Exactly solvable pieces for the SU(4) Heisenberg model on the pendant-spin lonsdaleite lattice, J = (1/2, 1/4, 1)

SU(4) spins, each with four colours, sit on the infinite lonsdaleite lattice with one extra site hanging from every site. Its 3D cell has eight sites (A1 to A4, B1 to B4), and A2(−1,0,0) is A2 shifted by (−1,0,0) cells. Each cell's twelve bonds form three symmetry classes:
class 1, J₁ = 1/2: A1–A2, A1–A2(−1,0,0), A1–A2(0,1,0), A3–A4, A3–A4(−1,0,0), A3–A4(0,1,0) (making sheets)
class 2, J₂ = 1/4: A1–A3, A2–A4(0,0,−1) (making dimers)
class 3, J₃ = 1: A1–B1, A2–B3, A3–B4, A4–B2 (to the pendant sites, making dimers)
H = Σ J Pᵢⱼ counts each bond once, and Pᵢⱼ swaps two sites' colours. Bound the ground-state energy per site, e.

Decimal bounds are rounded outwards (lower ones down, upper ones up). Gaps and percentages come from the printed numbers.

Let pₖ be the mean of ⟨P⟩ over class k. The classes have 3/4, 1/4 and 1/2 bonds per site, so e = (3/8)p₁ + (1/16)p₂ + (1/2)p₃. An operator inequality on a small piece, averaged over its symmetry copies, constrains p₁, p₂ and p₃ in any state. Minimizing e under such constraints gives a lower bound. A piece's sites are numbered as listed. The sum C of all swaps within a set equals Σ (column − row) over the boxes of its Young diagram, which has at most four rows, and subsets' diagrams combine by the Littlewood–Richardson rule. Diagrams are given by row lengths, in the order of the C terms.

Single bonds allow −1 ≤ p₁, p₂, p₃ ≤ 1, so e ≥ −15/16, with the optimum p = (−1, −1, −1).

Stars.
(a) On the four-arm star {A1, A2, B1, A2(−1,0,0), A2(0,1,0)}, P₁₂+P₁₃+P₁₄+P₁₅ = C(1…5) − C(2…5) has minimum −3, at [2,1³] [2,1,1] (C = −5, −2), and next −2, for example at [2,2,1] [2,2] (C = −2, 0). Its bonds 1–2, 1–4, 1–5 (class 1) and 1–3 (class 3) give 3p₁ + p₃ ≥ −3, which the last optimum's −4 violates.
(b) On the five-arm star {A1, A2, A3, B1, A2(−1,0,0), A2(0,1,0)}, P₁₂+P₁₃+P₁₄+P₁₅+P₁₆ = C(1…6) − C(2…6) has minimum −3, at [2,2,1,1] [2,2,1] (C = −5, −2) and [3,1³] [3,1,1] (C = −3, 0), and next −2, for example at [3,2,1] [3,2] (C = 0, 2). Its bonds 1–2, 1–5, 1–6 (class 1), 1–3 (class 2) and 1–4 (class 3) give 3p₁ + p₂ + p₃ ≥ −3, which the last optimum's −5 violates.
By p₃ ≥ −1, (a) and (b), e = (3/8)p₃ + (1/16)(3p₁ + p₃) + (1/16)(3p₁ + p₂ + p₃) ≥ −3/8 − 3/16 − 3/16 = −3/4, now at p = (−2/3, 0, −1).

Trial states give upper bounds.
A group of n sites, antisymmetrized in n colours, has P = −1 inside. Between groups of n and m sites with s colours in common, ⟨P⟩ = s/(nm).
Colour {A1, B1} with 1,2, {A2, B3} with 3,4, {A3, B4} with 3,4 and {A4, B2} with 1,2, and repeat in every cell. Then p₁ = 0, p₂ = 0 and p₃ = −1, so e ≤ −1/2 = −0.5.
Colour {A1, A2, B1, B3} with 1,2,3,4 and {A3, A4, B2, B4} with 1,2,3,4, and repeat in every cell. Then p₁ = (2 × (−1) + 4 × 1/4)/6 = −1/6, p₂ = 1/4 and p₃ = −1, so e ≤ −35/64 < −0.5468.
Random colours have e = 15/64, and the second state gains 25/32 on that.

Each row keeps the pieces above it, except in the last column. Gaps run from the exact fractions above to the −35/64 of the second state, relative to that gain.
pieces added | inequalities kept for these pieces (the strongest for each left side) | e ≥ | gap | e ≥ from these and single bonds
single bonds | 6 | −0.9375 | 50% | −0.9375
stars | 11 | −0.7500 | 26% | −0.7500
Of the inequalities kept in all rows together, nine aren't printed above, as no bound in the table needs them.

So −0.7500 ≤ e ≤ −0.5468. The second state leaves slack 0 in p₃ ≥ −1, 3/2 in (a) and 7/4 in (b). Multiplied by 3/8, 1/16 and 1/16, that is 0%, 46% and 54% of the gap of 13/64. With e ≤ −35/64, the inequalities above force −0.848 ≤ p₁ ≤ 0.042; p₃ ≤ −0.458. Separable pairs have p₃ ≥ 0, so there are entangled bonds in class 3.

Varying J₂ alone needs no new inequality. The bound is then a broken line:
J₂ | optimal p | e ≥
0 to 1/2 | (−2/3, 0, −1) | −3/4
1/2 to 2 | (−1/3, −1, −1) | −5/8 − (1/4)J₂